Two-electron density-matrix bounds for nitrogen trifluoride (NF₃) with N–F at 2.3 Å, (6e, 6o)

The model geometry is C3v, with these bond lengths in Å: each N–F 1.35. Angle: F1–N–F2 102°. From there N–F1, N–F2 and N–F3 are set to 2.3 Å, the pieces moving rigidly. H is the Coulomb Hamiltonian of 6 electrons in the 6 natural orbitals of a ¹A′ CASSCF/cc-pVDZ solution, with 14 inner orbitals (9 a′, 5 a″) kept full. This finite model is defined by its integrals in double precision, and its lower bounds say nothing about the continuum.

Orbitals (Cs labels; main atomic weights):
1 (a′): σ(N–F1); N 2p 46%, F1 2p 36%
2 (a″): σ(N–F2, N–F3); F2/F3 2p 54%, N 2p 46%
3 (a′): σ(N–F); F 2p 52%, N 2p 47%
4 (a′): σ*(N–F); N 2p 53%, F 2p 47%
5 (a′): σ*(N–F1); N 2p 54%, F1 2p 31%
6 (a″): σ*(N–F2, N–F3); N 2p 54%, F2/F3 2p 46%

The determinant Φ with occupations |222000⟩ lies at −351.8969 hartree. E is H's lowest singlet eigenvalue, in millihartree (mEh) from there, and −E will be called the correlation energy. How closely does each positivity condition bound E, and what does it forbid?

Energy bounds are rounded outwards (lower ones down, upper ones up). The gaps and percentages that follow come from the printed numbers, and are rounded down where marked ≥.

⟨H⟩ is linear in the one- and two-electron density matrices (the moments), so its minimum under conditions that every state obeys is a lower bound, here certified in interval arithmetic. The minimizing moments are called the optimum. With annihilators a, occupations n = a†a and their total N, ⟨B†B⟩ ≥ 0 for any linear combination B of monomials aa (D), a†a† (Q) or a†a (G). For aaa (T1) or a†aa (T2), the three-electron terms cancel in ⟨B†B + BB†⟩ ≥ 0. The moments are spin-invariant, and obey the sum rules ⟨X(N − 6)⟩ = ⟨XS_z⟩ = 0 for X = 1 or a†a. So the 6 electrons form 6 singlet and 9 triplet pairs, as do the 6 holes. The 204 distinct moments fill blocks of these sizes.
operators | A′ | A″
D, Q, spin 0 | 13 | 8
D, Q, spin 1 | 7 | 8
G, spin 0 | 20 | 16
G, spin 1 | 20 | 16
T1, spin 1/2 | 36 | 34
T1, spin 3/2 | 8 | 12
T2, spin 1/2 | 112 | 104
T2, spin 3/2 | 44 | 46

H couples Φ by V = 252 mEh to a function with occupations |121110⟩ that lies Δ = 497 above it, so those two alone reach about Δ/2 − √(V² + Δ²/4) = −105. Full CI (95 ¹A′ functions) gives a state Ψ with the leading weights |222000⟩ 0.229, |121110⟩ 0.104, |211101⟩ 0.104, |220200⟩ 0.083, |112011⟩ 0.074, |022020⟩ 0.070 and occupations 1.328, 1.328, 1.253, 0.746, 0.672, 0.672. With such a weight, Φ may lie well above the Hartree–Fock determinant, which would make relative gaps look smaller. Ψ proves E ≤ −616.312 and is numerically exact, so a lower bound's gap to that is its own slack. Among cheaper upper bounds, CISD (31 functions) gives −417, CISDT (64 functions) gives −428 and CISDTQ (89 functions) gives −593.

In the ladder, Pauli caps each spin orbital at one electron. An eigenvalue is the least value of a condition's mean square over B with coefficients of norm 1, and the last column has those below −10⁻⁵ of the next two conditions, at each optimum.
conditions | E ≥ | gap | gap over −E | seconds | eigenvalues
D | −1568 | 951.688 | 154% | 0.04 | Q −0.78, G −2.1
D+Pauli | −1568 | 951.688 | 154% | 0.03 | Q −0.78, G −2.1
DQ | −1509 | 892.688 | 145% | 0.04 | G −2.0, T1 −0.50
DG | −633.42 | 17.108 | 2.8% | 0.08 | Q −0.028, T1 −0.073
DQG | −629.73 | 13.418 | 2.2% | 0.09 | T1 −0.070, T2 −0.12
DQG+T1 | −619.27 | 2.958 | 0.48% | 0.2 | T2 −0.019
DQG+T2 | −616.925 | 0.613 | 0.099% | 0.7 | T1 −0.00008
DQG+T1+T2 | −616.911 | 0.599 | 0.097% | 1.0 | –

The D+Pauli optimum violates Q, for example on orbitals 1 [σ(N–F1)] and 2 [σ(N–F2, N–F3)]. Take B₁ = a†₂↑a†₂↓ and B₂ = a†₁↑a†₁↓.
rounded mean of | Ψ | D+Pauli
B₁†B₁ = (1−n₂↑)(1−n₂↓) = 1 − n₂↑ − n₂↓ + n₂↑n₂↓ | 0.202 | −0.031
B₂†B₂ = (1−n₁↑)(1−n₁↓) = 1 − n₁↑ − n₁↓ + n₁↑n₁↓ | 0.202 | −0.031
B₁†B₂ = a₂↓a₂↑a†₁↑a†₁↓ = a†₁↑a†₁↓a₂↓a₂↑ | 0.014 | −0.744
The last column's −0.031 for B₁ is already impossible, and the cross term makes it worse. For B = B₁ + B₂, ⟨B†B⟩ = −0.031 − 0.031 − 2×0.744 = −1.550, against 0.432 in Ψ. In all, Q closes 6.2% of the D+Pauli gap. Imposing this 2×2 block alone gives E ≥ −1556, or 20% of the gain from Q. All of Q on these 2 orbitals gives E ≥ −1556, or 20% of that gain.

The DQ optimum violates G, for example on orbitals 2 [σ(N–F2, N–F3)], 3 [σ(N–F)], 4 [σ*(N–F)] and 6 [σ*(N–F2, N–F3)]. Take B₁ = a†₂↑a₆↑ and B₂ = a†₃↓a₄↓.
rounded mean of | Ψ | DQ
B₁†B₁ = (1−n₂↑)n₆↑ = n₆↑ − n₂↑n₆↑ | 0.245 | 0.076
B₂†B₂ = (1−n₃↓)n₄↓ = n₄↓ − n₃↓n₄↓ | 0.271 | −0.044
B₁†B₂ = a†₆↑a₂↑a†₃↓a₄↓ = −a†₃↓a†₆↑a₄↓a₂↑ | −0.080 | −0.614
The last column's −0.044 for B₂ is already impossible, and the cross term makes it worse. For B = B₁ + B₂, ⟨B†B⟩ = 0.076 − 0.044 − 2×0.614 = −1.196, against 0.356 in Ψ. In all, G closes 98% of the DQ gap. Imposing this 2×2 block alone gains next to nothing. All of G on these 4 orbitals gives E ≥ −1283, or 26% of the gain from G.

Q closes 22% of the DG gap. Its eigenvalue −0.028 at that optimum belongs to B = 0.41 a†₁↑a†₁↓ − 0.41 a†₂↑a†₂↓ + 0.35 a†₁↑a†₃↓ − 0.35 a†₁↓a†₃↑ + 0.24 a†₄↑a†₅↓ + …

The DQG optimum violates T1, for example on orbitals 1 [σ(N–F1)], 3 [σ(N–F)] and 5 [σ*(N–F1)]. Take B₁ = a₅↑a₃↓a₃↑ and B₂ = a₅↑a₁↓a₁↑ (braces are anticommutators).
rounded mean of | Ψ | DQG
{B₁†, B₁} = n₃↑n₃↓n₅↑ + (1−n₃↑)(1−n₃↓)(1−n₅↑) = 1 − n₃↑ − n₃↓ − n₅↑ + n₃↑n₃↓ + n₃↑n₅↑ + n₃↓n₅↑ | 0.277 | 0.223
{B₂†, B₂} = n₁↑n₁↓n₅↑ + (1−n₁↑)(1−n₁↓)(1−n₅↑) | 0.006 | −0.001
{B₁†, B₂} = [n₅↑ + (1−n₅↑)]a†₃↑a†₃↓a₁↓a₁↑ = a†₃↑a†₃↓a₁↓a₁↑ | 0.023 | 0.064
The last column's −0.001 for B₂ is already impossible, and the cross term makes it worse. For B = B₁ − 3B₂, ⟨B†B + BB†⟩ = 0.223 − 9×0.001 − 6×0.064 = −0.170, against 0.193 in Ψ. In all, T1 closes 78% of the DQG gap. Imposing this 2×2 block alone gives E ≥ −629.47, or 2.5% of the gain from T1. All of T1 on these 3 orbitals gives E ≥ −628.91, or 7.8% of that gain.

The DQG optimum violates T2, for example on orbitals 1 [σ(N–F1)], 4 [σ*(N–F)], 5 [σ*(N–F1)] and 6 [σ*(N–F2, N–F3)]. Take B₁ = a†₅↓a₄↑a₁↓, B₂ = a†₆↓a₆↑a₁↓ and B₃ = a†₄↓a₅↑a₁↓.
rounded mean of | Ψ | DQG
{B₁†, B₁} = n₁↓n₄↑(1−n₅↓) + (1−n₁↓)(1−n₄↑)n₅↓ = n₅↓ + n₁↓n₄↑ − n₁↓n₅↓ − n₄↑n₅↓ | 0.329 | 0.290
{B₂†, B₂} = n₁↓n₆↑(1−n₆↓) + (1−n₁↓)(1−n₆↑)n₆↓ | 0.165 | 0.096
{B₃†, B₃} = n₁↓(1−n₄↓)n₅↑ + (1−n₁↓)n₄↓(1−n₅↑) | 0.041 | 0.014
{B₁†, B₂} = [n₁↓ + (1−n₁↓)]a†₄↑a†₆↓a₆↑a₅↓ = a†₄↑a†₆↓a₆↑a₅↓ | 0.017 | 0.046
{B₁†, B₃} = −[n₁↓ + (1−n₁↓)]a†₄↑a†₄↓a₅↓a₅↑ = −a†₄↑a†₄↓a₅↓a₅↑ | −0.023 | −0.064
{B₂†, B₃} = [n₁↓ + (1−n₁↓)]a†₄↓a†₆↑a₆↓a₅↑ = a†₄↓a†₆↑a₆↓a₅↑ | 0.017 | 0.046
For B = B₁ − B₂ + 3B₃, the last column gives ⟨B†B + BB†⟩ = 0.290 + 0.096 + 9×0.014 − 2×0.046 − 6×0.064 − 6×0.046 = −0.240, against 0.589 in Ψ. In all, T2 closes 95% of the DQG gap. Imposing this 3×3 block alone gives E ≥ −629.34, or 3.0% of the gain from T2. All of T2 on these 4 orbitals gives E ≥ −626.69, or 24% of that gain.

T2 closes 80% of the DQG+T1 gap. Its eigenvalue −0.019 at that optimum belongs to B = 0.42 a†₃↓a₄↓a₄↑ − 0.33 n₄↓a₃↑ − 0.30 n₄↑a₃↑ − 0.24 a†₅↓a₄↓a₁↑ − 0.24 a†₆↓a₄↓a₂↑ + …

The optima's moments, here and above, are uncertified. In this selection, n with no arrow counts both spins, and S is an orbital's spin.
rounded mean of | Ψ | DQG+T1+T2 | DQG+T1 | DQG | DQ
n₁, n₂ | 1.328 | 1.331 | 1.344 | 1.378 | 1.000
n₃ | 1.253 | 1.259 | 1.287 | 1.294 | 1.000
n₄ | 0.746 | 0.741 | 0.713 | 0.705 | 1.000
n₅, n₆ | 0.672 | 0.669 | 0.656 | 0.622 | 1.000
a†₅↑a†₅↓a₁↓a₁↑ | −0.321 | −0.319 | −0.319 | −0.349 | −0.012
a†₄↑a†₄↓a₃↓a₃↑ | −0.318 | −0.316 | −0.309 | −0.317 | 0.000
a†₅↑a†₅↓a₃↓a₃↑ | −0.029 | −0.032 | −0.040 | −0.073 | 0.000
S₁·S₃ | −0.089 | −0.092 | −0.105 | −0.104 | 0.000
S₃·S₄ | 0.070 | 0.070 | 0.065 | 0.073 | 0.408

So −616.911 ≤ E ≤ −616.312. CISD provably holds at least 417/629.73 ≥ 66.2% of the correlation energy by DQG, and 417/616.911 ≥ 67.5% by DQG+T1+T2.